Three bosons in a quartic double well, in one dimension

Three bosons (ħ = m = 1) move in the continuum on the whole line, in the potential v(x) = 0.05x⁴ − 0.4x². They have the softened dipolar repulsion w(r) = 0.5/(r² + 1)^(3/2). E is the lowest level, and E′ the second level.

Bounds, including those on v, orbital energies and Onsager's cost, are rounded outwards (lower ones down, upper ones up). Tabulated gaps come from the printed numbers.

Cutting the line at ±5 with Neumann conditions can only lower E, and v ≥ 21.250 outside. With one, two or three particles out there, their repulsion dropped and the rest bounded as below, the energy is at least −0.518 + 21.250 = 20.732, −0.311 + 2 × 21.250 = 42.189 or 3 × 21.250 = 63.750. So a lower bound for |x| < 5 holds on the whole line, up to 20.732.

Inside the cuts, orbitals 1 to 5 have energies of at least −0.311, −0.174, 0.541, 1.200, 2.031. Dropping w gives E ≥ −3 × 0.311 = −0.933.

Onsager: w is positive definite, so the three particles with countercharges 0.8, 0.7 and 0.8 at −2, 0 and 2 have energy ≥ 0, self-terms included. In place of their repulsion, v gains 0.8w(|x + 2|) + 0.7w(|x|) + 0.8w(|x − 2|), at a cost of ½(3 + 0.8² + 0.7² + 0.8²)w(0) + 1.12w(2) + 0.64w(4) ≤ 1.248. The new levels inside the cuts give E ≥ 3 × 0.036 − 1.248 = −1.140, worse than dropping w.

A preliminary trial state gives E ≤ −0.56. Bazley's inequality w ≥ P[P(w + c)⁻¹P]⁻¹P − c holds for any projection P and shift c > 0. If P keeps the orbital products with energy under the cutoff −0.56 + 3c, all others stay at or above −0.56, and a finite matrix gives the bound. Projected singly, the pairs in the orbitals (1,1,1), even or odd under exchange, would trade means for harmonic means:
pair | number | ⟨w⟩ | 1/⟨1/(w + 0.3)⟩ − 0.3
(1,1) even | 3 | 0.153 | 0.106
First order is about −0.933 + 3 × 0.153 ≈ −0.474. The cutoff 0.34 keeps seven states and gives −0.599. The best trial state's main configurations in the first eight orbitals have these uncertified weights.
orbitals | energy | in that matrix's lowest state | in the best trial state
(1,1,1) | −3 × 0.311 = −0.933 | 0.8920 | 0.8717
(1,2,2) | −0.311 − 2 × 0.174 = −0.659 | 0.1045 | 0.1184
(1,1,3) | −2 × 0.311 + 0.541 = −0.081 | 0.0025 | 0.0043
(1,3,3) | −0.311 + 2 × 0.541 = 0.771 | left out | 0.0025
(2,2,3) | −2 × 0.174 + 0.541 = 0.193 | 0.0010 | 0.0013
(1,1,5) | −2 × 0.311 + 2.031 = 1.409 | left out | 0.0005
(1,4,4) | −0.311 + 2 × 1.200 = 2.089 | left out | 0.0003
all others | – | under 0.0005 | 0.0010

Rayleigh–Ritz with walls at ±5 gives upper bounds, and gaps are relative to w's effect, 0.369.
c | cutoff | Neumann states | lower | upper | gap | time
0.3 | 0.34 | 7 | −0.599 | −0.554 | 12% | 20 ms
1 | 2.44 | 24 | −0.5680 | −0.5630 | 1.4% | 20 ms
2 | 5.44 | 59 | −0.5649 | −0.5637 | 0.33% | 30 ms
5 | 14.44 | 265 | −0.564090 | −0.564051 | 0.011% | 50 ms
10 | 29.44 | 970 | −0.5640646 | −0.5640611 | 0.00095% | 0.44 s
So −0.5640646 ≤ E ≤ −0.5640611. Even without w, the enclosures of the orbital energies would leave a gap of 2.2×10⁻⁶. The trial state has ⟨Σw⟩ ≈ 0.320 and largest natural occupations 2.750, 0.240, 0.008, 0.001.

The same method encloses the other states.
state | bound without w (inside the cuts) | main orbitals and weight | lower | upper | minus E
second level | −0.796 | (1,1,2), 58% | −0.2941218 | −0.2941177 | [0.2699393, 0.2699469]
third level | −0.659 | (1,2,2), 80% | 0.0507333 | 0.0507383 | [0.6147944, 0.6148029]

Other repulsions give:
w | E | E′ − E
0.05/(r² + 1)^(3/2) | [−0.88710, −0.88709] | [0.16018, 0.16020]
0.125/(r² + 1)^(3/2) | [−0.82573, −0.82572] | [0.19146, 0.19149]
0.25/(r² + 1)^(3/2) | [−0.73239, −0.73238] | [0.22988, 0.22991]
0.75/(r² + 1)^(3/2) | [−0.40957, −0.40955] | [0.29385, 0.29390]